Bounds on CHeH⁷⁺ (line, R = 1.5 bohr) carried over from other molecules

Two electrons move in the continuum around fixed nuclei: C, H and He lie on a line in that order, with spacing R, where R = 1.5. In atomic units Ĥ = h₁ + h₂ + 1/r₁₂, with h = −∇²/2 − 6/r_C − 1/r_H − 2/r_He. Energies omit the nuclear repulsion, 2/1.5 + 6/1.5 + 12/3 ≈ 9.333. The point group is C∞v, of whose rotations about the z axis only multiples of 45° are used to sort the states. How well do certified results for other charges and sizes bound the energy E of its lowest singlet and triplet, with no new integral?

Bounds are rounded outwards (lower ones down, upper ones up), with L/κ and its weighted sum rounded down and the cost of missing charge up. Percentages come from the printed numbers.

Let another molecule have the certified lower bound L, and fit on some of these centres when enlarged κ times. Scaling gives κT − ΣZ/r + 1/r₁₂ ≥ L/κ with its charges Z, where T is the kinetic energy. From a library of solved molecules of comparable charge and size, a linear program picks some, with weights w that use no more repulsion than Ĥ has (Σw ≤ 1), and leave a share t = 1 − Σwκ ≥ 0 of T. If charges totalling z are missing once w is rounded down, they and tT are bounded like a hydrogenic atom, which costs z²/t for singlets and 5z²/(8t) for triplets. Then E is at least Σ wL/κ less that cost. Each row names a molecule, its charges and the centres that it is put on, and κ is the first two centres' distance here over that in the molecule (rounded up if irrational).

singlets of diatomics | L | κ | Z at C | Z at H | Z at He | L/κ | w
NeHe¹⁰⁺ (10, 2) on C, H | −97.108 | 1.5/1.25 = 1.2 | 10 | 2 | 0 | −80.924 | 3/35
BH⁴⁺ (5, 1) on C, H | −22.698 | 1.5/3 = 0.5 | 5 | 1 | 0 | −45.396 | 18/35
BHe⁵⁺ (5, 2) on C, H | −23.633 | 1.5/2.5 = 0.6 | 5 | 2 | 0 | −39.389 | 1/35
BLi⁶⁺ (5, 3) on C, H | −24.434 | 1.5/2.5 = 0.6 | 5 | 3 | 0 | −40.724 | 3/35
N₂¹²⁺ (7, 7) on C, He | −57.682 | 3/1.5 = 2 | 7 | 0 | 7 | −28.841 | 2/7
weighted sum |  | 1 | 6 | 1 | 2 | −43.1392 | 1

No charge is missing, so E ≥ −43.1392.

singlets of up to three centres | L | κ | Z at C | Z at H | Z at He | L/κ | w
BH₂⁵⁺ (5, 1, 1) on C, H, He | −23.533 | 1.5/2 = 0.75 | 5 | 1 | 1 | −31.378 | 0.5
BLiH⁷⁺ (5, 1, 3) on C, H, He | −25.371 | 1.5/1.5 = 1 | 5 | 1 | 3 | −25.371 | 0.5
weighted sum |  | 0.875 | 5 | 1 | 2 | −28.3745 | 1

With z = 1 and t = 0.125, E ≥ −28.3745 − 8.0000 = −36.3745. From above, the library's best singlet trial function for this shape, that of CH₂⁶⁺ (6, 1, 1) on C, H, He, with κ = 1, has T ≤ 32.402, 1/r₁₂ ≤ 3.439 and Σ1/r ≥ 11.374 at C, 1.335 at H and 0.667 at He, so E ≤ 32.402 + (3.439 − 6·11.374 − 1.335 − 2·0.667) ≤ −35.072.

triplets of diatomics | L | κ | Z at C | Z at H | Z at He | L/κ | w
BHe⁵⁺ (5, 2) on C, H | −17.010 | 1.5/2.5 = 0.6 | 5 | 2 | 0 | −28.350 | 2/7
CH⁵⁺ (6, 1) on C, H | −22.275 | 1.5/2.5 = 0.6 | 6 | 1 | 0 | −37.125 | 3/7
N₂¹²⁺ (7, 7) on C, He | −57.681 | 3/1.5 = 2 | 7 | 0 | 7 | −28.841 | 2/7
weighted sum |  | 1 | 6 | 1 | 2 | −32.2510 | 1

No charge is missing, so E ≥ −32.2510.

triplets of up to three centres | L | κ | Z at C | Z at H | Z at He | L/κ | w
BH₂⁵⁺ (5, 1, 1) on C, H, He | −16.516 | 1.5/2 = 0.75 | 5 | 1 | 1 | −22.022 | 0.5
BLiH⁷⁺ (5, 1, 3) on C, H, He | −20.699 | 1.5/1.5 = 1 | 5 | 1 | 3 | −20.699 | 0.5
weighted sum |  | 0.875 | 5 | 1 | 2 | −21.3605 | 1

With z = 1 and t = 0.125, E ≥ −21.3605 − 5.0000 = −26.3605. From above, the library's best triplet trial function for this shape, that of CH₂⁶⁺ (6, 1, 1) on C, H, He, with κ = 1, has T ≤ 20.960, 1/r₁₂ ≤ 1.036 and Σ1/r ≥ 7.189 at C, 1.855 at H and 0.789 at He, so E ≤ 20.960 + (1.036 − 6·7.189 − 1.855 − 2·0.789) ≤ −24.571.

Solving this system directly shows the losses. In brackets is each bound's distance from the direct upper bound, relative to the ionization energy (the ion's ground energy, from a separate trial function, less this level's upper bound: −19.334 + 35.075 = 15.741 for ¹Σ⁺, −19.334 + 24.600 = 5.266 for ³Σ⁺):

spin | direct enclosure | direct, without electron repulsion | carried lower bounds | carried upper bound
singlet | [−35.0750558, −35.0750087] | −38.678 (23%) | −43.1392 (51%), −36.3745 (8.3%) | −35.072 (0.019%)
triplet | [−24.60190, −24.60064] | −25.676 (20%) | −32.2510 (145%), −26.3605 (33%) | −24.571 (0.56%)

The carried bounds alone put the triplet at least 8.7115 above the singlet.